Is there a gap in a qubit chain with the moves 0011 ↔ 1010 and 0100 ↔ 1000?

Each site of an infinite chain has the states |0⟩, |1⟩, and H = Σhᵢ, where hᵢ acts on 4 consecutive sites as 3P₁ + P₂ + P₃, with orthogonal projectors on
P₁: |0011⟩ − |1010⟩
P₂: |0100⟩ − |1000⟩
P₃: |1001⟩
Bound Δ, the infimum of the positive spectrum over all finite defects and domain walls between zero-energy states.

All bounds are rounded outwards (lower ones down, upper ones up).

The moves conserve the count N(1). Up to period 3, the repeating patterns on which no term acts are 0, 1 and 011.

On 5 sites, h₁+h₂ splits the strings on which it acts into connected classes:
00011 01010 (and 1 more with this spectrum): [[3,−3], [−3,3]]/2, eigenvalues 0, 3
00100 01000 10000: [[1,−1,0], [−1,2,−1], [0,−1,1]]/2, eigenvalues 0, 1/2, 3/2
00110 10100 11000: [[3,−3,0], [−3,4,−1], [0,−1,1]]/2, characteristic polynomial x(4x² − 16x + 9), eigenvalues 0, (4 − √7)/2, (4 + √7)/2
01001 10001: [[3,−1], [−1,1]]/2, characteristic polynomial 2x² − 4x + 1, eigenvalues (2 − √2)/2, (2 + √2)/2
10010 (and 1 more with this spectrum): 1
10011 11010: [[5,−3], [−3,3]]/2, characteristic polynomial 2x² − 8x + 3, eigenvalues (4 − √10)/2, (4 + √10)/2

On 7 sites, h₁+h₂+h₃+h₄ has these lowest classes:
the 11 strings connected to 0000110: eigenvalues 0.0547, 0.103, 0.303, 0.608, …
0001001 0010001 0100001 1000001: [[3,−1,0,0], [−1,2,−1,0], [0,−1,2,−1], [0,0,−1,1]]/2, characteristic polynomial 8x⁴ − 32x³ + 40x² − 16x + 1, eigenvalues 0.0761, 0.617, 1.38, 1.92
the 9 strings connected to 0001110: eigenvalues 0.152, 0.331, 0.704, 0.969, …
0010010 0100010 1000010: [[3,−1,0], [−1,2,−1], [0,−1,1]]/2, characteristic polynomial (x − 1)(4x² − 8x + 1), eigenvalues (2 − √3)/2, 1, (2 + √3)/2
0011100 0100110 0110100 0111000 1000110 1010100 1011000: [[3,0,0,0,0,−3,0], [0,6,−3,0,−1,0,0], [0,−3,4,−1,0,0,0], [0,0,−1,1,0,0,0], [0,−1,0,0,4,−3,0], [−3,0,0,0,−3,7,−1], [0,0,0,0,0,−1,1]]/2, characteristic polynomial 64x⁷ − 832x⁶ + 3904x⁵ − 8208x⁴ + 8144x³ − 3648x² + 621x − 27, eigenvalues 0.0648, 0.242, 0.649, 1.11, …
0011101 0100111 0110101 1000111 1010101: [[3,0,0,0,−3], [0,6,−3,−1,0], [0,−3,3,0,0], [0,−1,0,4,−3], [−3,0,0,−3,6]]/2, characteristic polynomial (4x² − 18x + 9)(4x³ − 26x² + 35x − 3), eigenvalues 0.0919, (9 − 3√5)/4, 1.75, (9 + 3√5)/4, …

Lower bounds. Let εₘ be the least nonzero level of m consecutive terms with open ends. Terms more than 3 apart commute, so their products are ≥ 0, and ‖h‖ ≤ 3. Squaring the block and adding its translates, as Knabe did, then gives Δ ≥ (mεₘ − 3² × 3)/(m − 3), which no length below makes positive. A semidefinite program also looks for a γ for which H² − γH splits into positive m-term pieces and positive distant products, so Δ ≥ γ.
m | largest matrix | εₘ ≥ | in the class of | unknowns in the program | γ | seconds
4 | 11 | 0.0546 | 0000110 | 68 | fails (≈ −1.0) | 0.09
5 | 22 | 0.0489 | 00001001 | 266 | fails (≈ −0.19) | 0.2
6 | 38 | 0.0340 | 000001001 | – | not run | 0.06
7 | 76 | 0.0250 | 0000001001 | – | not run | 0.1
8 | 136 | 0.0192 | 00000001001 | – | not run | 0.2
9 | 262 | 0.0151 | 000000001001 | – | not run | 0.5

Upper bounds. H maps a finite defect in such patterns only to other shapes and positions of it, and any positive level among these is at least Δ (z is the Bloch phase per step, tried at ±1). A search of hundreds of defects for low levels gave these examples:
- …000 111… and …000 1010 111… form a closed class, which stays in place. On it 2H = [[3,−3], [−3,3]]. Here there is 1 zero mode, and the next level is 3.
- …111 00 111… and …111 010 111… form a closed class, which stays in place. On it 2H = [[5,−3], [−3,3]]. Here the lowest level is (4 − √10)/2 ≤ 0.4189.
- …000 1 000… only hops, in steps of 1. On it 2H = 2 − z − z⁻¹. Its rank is 0 at z = 1 but 1 at z = −1. So a band rises continuously from zero, as about 0.50 times the squared change in wave number.

Hence Δ = 0, and no block of any length could give a positive bound.